Moment bounds for two spin-1 ions joined by a ligand at 80°

The cluster has six orbitals and eight electrons, with model parameters in eV:
- ions A and B: orbitals d₁ and d₂ at ε = −6.4; U = 5, J = 0.8
- ligand L: orbitals x and y at ε = −8; U = 4, J = 0.8
Each atom has Σ εᵢnᵢ + U Σ nᵢ↑nᵢ↓, plus Kanamori's (U − 5J/2)nᵢnⱼ − 2J Sᵢ·Sⱼ + J(c†ᵢ↑c†ᵢ↓cⱼ↓cⱼ↑ + h.c.) for each pair of its orbitals. The hopping −t Σσ (c†ᵢσ cⱼσ + h.c.) has t = 0.39 for A(d₁)–L(x); t = −0.39 for B(d₁)–L(x); t = 0.46 for A(d₁)–L(y) and B(d₁)–L(y).

E(S) is this finite model's lowest energy with total spin S, measured from −36.4 eV, the rounded minimum without hopping. Do high-degree operators on single atoms or bilinears between atoms give the better lower bound?

Bounds are rounded outwards (lower ones down, upper ones up). Gaps and percentages come from the printed numbers, and those marked ≤ are rounded up.

Writing n(s) for n electrons with spin s, the interacting atoms have these lowest energies at and near their fillings:
- A and B: 1(1/2) at −6.4; 2(0) at −8.6; 2(1) at −10.2; 3(1/2) at −8.2
- L: 2(0) at −12.8; 2(1) at −14.4; 3(1/2) at −16; 4(0) at −16

Without hopping, a lowest state has 2(1) on A, 4(0) on L and 2(1) on B, at −10.2 − 16 − 10.2. With it, numerical eigenvectors give E(0) ≤ −0.32752, E(1) ≤ −0.32808 and E(2) ≤ −0.32919. For certified lower bounds we minimize ⟨H⟩ over symmetric moments that make ⟨X†Y⟩ positive semidefinite for X and Y in one list for the whole cluster, in a state annihilated by Σnᵢ − 8, by the total Sᶻ − S and S⁺, and by operators that lead to an impossible sector. The list always has 1, c, c† and the bilinears within each atom.

One route adds the bilinears between atoms, which gives the D, Q and G conditions. The other makes each interacting atom's density matrix positive, and adds the spin-½ parts of its cubic operators c†cc and quintic ones c†c†ccc, with adjoints, in which just one orbital, a hopping one, appears an odd number of times. For example, with A's orbitals numbered in order, the commutator of c₁↑ with that atom's energy is −6.4c₁↑ + 5n₁↓c₁↑ + 2.6n₂↑c₁↑ + 3.4n₂↓c₁↑ − 0.8S⁻₂c₁↓ + 0.8c†₁↓c₂↓c₂↑. Spin dressing adds Sᶻc↑ + S⁻c↓, with an ion's spin and another atom's hopping electron.

constraints | moments for each S | seconds | E(0) ≥ | E(1) ≥ | E(2) ≥ | gap/|E(1)|
atomic density matrices | 87, 173, 173 | 0.3 | −0.4121 | −0.3923 | −0.3350 | 20%
those + cubic | 207, 413, 413 | 1.3 | −0.3528 | −0.3470 | −0.32920 | 5.8%
those + cubic + quintic | 487, 973, 973 | 6.4 | −0.3500 | −0.3462 | −0.32920 | 5.5%
DQG | 153, 354, 354 | 0.7 | −0.3286 | −0.32815 | −0.32920 | 0.021%
DQG + atomic density matrices | 163, 371, 371 | 1.6 | −0.3286 | −0.32815 | −0.32920 | 0.021%
both routes | 523, 1091, 1091 | 10 | −0.32840 | −0.32811 | −0.32920 | ≤0.01%
both + spin dressing | 636, 1343, 1343 | 19 | −0.32763 | −0.32811 | −0.32920 | ≤0.01%

For the triplet, which hopping takes down to −0.328 eV, DQG ends within 0.07 meV, while the atomic route leaves 18.12 meV. The trial states put the triplet 1.11 meV above the quintet, and the table proves at least 1.08 meV. These are some uncertified optimal moments for S = 1, each rounded on its own, where a hop is Σσ (c†c + h.c.).

mean of | first row | with cubic | DQG | last row | trial state, symmetrized
electrons in A(d₁) | 1.000 | 1.046 | 1.066 | 1.066 | 1.067
electrons in A(d₂) | 1.097 | 1.032 | 1.000 | 1.000 | 1.000
electrons in L(x) | 1.960 | 1.935 | 1.945 | 1.945 | 1.945
electrons in L(y) | 1.845 | 1.908 | 1.922 | 1.922 | 1.922
electrons in B(d₁) | 1.000 | 1.046 | 1.066 | 1.066 | 1.067
electrons in B(d₂) | 1.097 | 1.032 | 1.000 | 1.000 | 1.000
spin squared on A | 1.878 | 1.902 | 1.917 | 1.917 | 1.917
spin squared on B | 1.878 | 1.902 | 1.917 | 1.917 | 1.917
hop A(d₁)–L(x) | 0.203 | 0.346 | 0.319 | 0.319 | 0.319
hop A(d₁)–L(y) | 0.678 | 0.426 | 0.381 | 0.381 | 0.381
hop L(x)–B(d₁) | −0.203 | −0.346 | −0.319 | −0.319 | −0.319
hop L(y)–B(d₁) | 0.678 | 0.426 | 0.381 | 0.381 | 0.381
spin product of A and B | −0.877 | −0.908 | −0.935 | −0.935 | −0.935

Scaling every hopping changes the comparison as follows, leaving out S = 2 (within 1 meV throughout).

S | factor | E(S) ≤ | with cubic | gap | DQG | gap
0 | 0.25 | −0.022555 | −0.02270 | 0.64% | −0.022561 | ≤0.03%
0 | 0.5 | −0.088246 | −0.0903 | 2.3% | −0.088327 | 0.092%
0 | 2 | −1.0804 | −1.262 | 17% | −1.0880 | 0.70%
0 | 4 | −3.0598 | −3.789 | 24% | −3.178 | 3.9%
1 | 0.25 | −0.022558 | −0.02267 | 0.50% | −0.022560 | ≤0.01%
1 | 0.5 | −0.088295 | −0.0899 | 1.8% | −0.088298 | ≤0.01%
1 | 2 | −1.08411 | −1.220 | 13% | −1.08481 | 0.065%
1 | 4 | −3.1231 | −3.669 | 17% | −3.1611 | 1.2%